Freezing one spin at a time: a lower bound for a 16-site piece of the square lattice in the Hubbard model

The sites, with one orbital each, lie on a square grid:

 1   2   3   4   5       6   7
 8   9  10  11  12  13  14  15
        16

The 20 nearest-neighbour bonds are 1–2–3–4–5, 6–7, 8–9–…–15, 1–8, 2–9, 3–10, 4–11, 5–12, 6–14, 7–15 and 10–16. The Hamiltonian is H = −t Σ hᵢⱼ + U Σ nᵢ↑nᵢ↓, where hᵢⱼ = Σσ (c†ᵢσ cⱼσ + h.c.) hops along a bond. Here t = 1 and U = 8, so energies are in units of t.

We bound E₀, the lowest energy of this finite lattice model with 14 electrons, from below using only 16×16 matrices.

Bounds are rounded outwards (lower ones down, upper ones up), unless marked “about”. Gaps and percentages come from the printed numbers.

The one-electron levels are ±2.819, ±2.231, ±2, ±1.314, ±1, ±0.593 and 0 (four times), so 14 free electrons leave an open shell, with two in the four orbitals at 0. Minimizing the one-body part and the interaction separately gives about −19.91. From above, the best determinant found, which breaks spin symmetry with |n↑ − n↓| up to 0.94, gives −6.901 and a matrix-product state of bond dimension 200 gives E₀ ≤ −9.071, a correlation energy of 2.170.

Every multiplet has a state with seven electrons of each spin. Write H = H↑ + H↓, where H↑ has the up spins' one-body terms and half of the interaction. The down electrons don't move in H↑ (a Falicov–Kimball model), so its minimum is found by freezing them on seven sites, raising those by 4, and filling the lowest seven levels. H↓ has the same minimum. There are 11,440 patterns, in 8,437 symmetry classes, and all were bounded in interval arithmetic in 0.7 s. These are the lowest eight and the highest two. A bond is cut if just one of its ends holds a frozen electron.

frozen on | equivalent patterns | bonds cut | moving electrons there | energy ≥
{1, 5, 6, 11, 13, 15, 16} | 1 | 14 | 0.45 | −5.7413
{1, 5, 6, 9, 11, 15, 16} | 1 | 15 | 0.47 | −5.7130
{1, 5, 6, 9, 13, 15, 16} | 1 | 14 | 0.45 | −5.7083
{1, 3, 5, 6, 11, 15, 16} | 1 | 15 | 0.46 | −5.6965
{1, 3, 5, 6, 13, 15, 16} | 1 | 14 | 0.42 | −5.6873
{5, 6, 9, 11, 13, 15, 16} | 1 | 15 | 0.47 | −5.6789
{1, 6, 8, 11, 13, 15, 16} | 1 | 12 | 0.39 | −5.6677
{1, 3, 5, 6, 9, 15, 16} | 1 | 15 | 0.46 | −5.6649
{4, 5, 9, 11, 12, 13, 14} | 1 | 7 | 0.29 | −4.1841
{2, 4, 7, 8, 10, 12, 14} | 1 | 20 | not unique | −3.9959

With {1, 5, 6, 11, 13, 15, 16} frozen, the filled levels are −2.438, −1.265, −0.964, −0.614, −0.339, −0.120 and 0, and the next is 0.860. Before rounding, the filled levels add up to the table's first energy, so E₀ ≥ 2×(−5.7413) = −11.4826. That closes 78% of the distance from −19.91 to the upper bound and leaves 111% of the correlation energy.

Nothing yet makes the frozen and the moving electrons share one density, as the two spins do at Sᶻ = 0 in any multiplet. Adding Σ wᵢ(nᵢ↑ − nᵢ↓) to H↑ and subtracting it from H↓ leaves H unchanged, and keeps the halves mirror images. A moving electron now pays wᵢ and a frozen one −wᵢ. The table gives mean densities per spin and site for the pattern above, each rounded on its own, and tuned values of w, with w₁ = 0.

equivalent sites | frozen | moving | trial state | w
1 | 1 | 0.05 | 0.48 | 0
2 | 0 | 0.76 | 0.44 | 0.06
3 | 0 | 0.47 | 0.40 | 0.05
4 | 0 | 0.73 | 0.40 | 0.06
5 | 1 | 0.07 | 0.42 | −0.01
6, 15 | 1 | 0.07 | 0.49 | −0.01
7 | 0 | 0.92 | 0.49 | 0
8 | 0 | 0.70 | 0.48 | 0.01
9 | 0 | 0.45 | 0.45 | 0.05
10 | 0 | 0.76 | 0.38 | 0.15
11 | 1 | 0.08 | 0.37 | 0.04
12 | 0 | 0.87 | 0.40 | 0.09
13 | 1 | 0.08 | 0.43 | 0.01
14 | 0 | 0.89 | 0.45 | 0.09
16 | 1 | 0.03 | 0.45 | −0.07

lowest patterns now | bonds cut | filled levels' sum ≥ | Σw over the pattern | energy ≥
{2, 5, 7, 8, 9, 12, 16} | 10 | −5.2488 | 0.13 | −5.3788
{4, 7, 8, 9, 10, 14, 16} | 12 | −5.0888 | 0.29 | −5.3788
{1, 2, 4, 6, 9, 14, 15} | 10 | −5.1373 | 0.24 | −5.3773
{1, 2, 4, 7, 8, 10, 16} | 11 | −5.1671 | 0.21 | −5.3771
{1, 2, 7, 8, 10, 12, 16} | 11 | −5.1366 | 0.24 | −5.3766
{4, 8, 9, 10, 12, 13, 16} | 10 | −5.0754 | 0.3 | −5.3754

So E₀ ≥ 2×(−5.3788) = −10.7576, and the gap shrinks by 30%, to 78% of the correlation energy. For other U and electron numbers N the same steps give:

U | N | a lowest pattern at w = 0 | bonds cut | E₀ ≥ | with tuned w | E₀ ≤ (determinant)
−4 | 14 | {2, 4, 7, 8, 10, 12, 14} | 20 | −39.800 | −39.214 | −36.631
0.5 | 14 | {1, 5, 6, 9, 11, 15, 16} | 15 | −18.952 | −18.684 | −18.470
2 | 14 | {1, 5, 6, 9, 11, 15, 16} | 15 | −16.515 | −15.797 | −14.308
4 | 14 | {1, 5, 6, 9, 11, 15, 16} | 15 | −14.164 | −13.322 | −10.321
16 | 14 | {1, 6, 7, 8, 13, 15, 16} | 7 | −9.914 | −9.195 | −5.488
8 | 8 | {1, 5, 8, 16} | 5 | −14.650 | −14.127 | −10.785
8 | 10 | {1, 6, 7, 8, 16} | 5 | −15.077 | −14.169 | −10.297
8 | 12 | {1, 5, 6, 7, 15, 16} | 7 | −13.973 | −13.028 | −8.955
8 | 16 | {2, 4, 6, 8, 10, 12, 13, 15} | 19 | −7.662 | −7.662 | −4.799
8 | 18 | {2, 3, 4, 7, 8, 9, 10, 12, 14} | 14 | 4.517 | 5.242 | 9.099
8 | 20 | {2, 3, 4, 8, 9, 10, 11, 12, 13, 14} | 7 | 18.027 | 18.972 | 23.045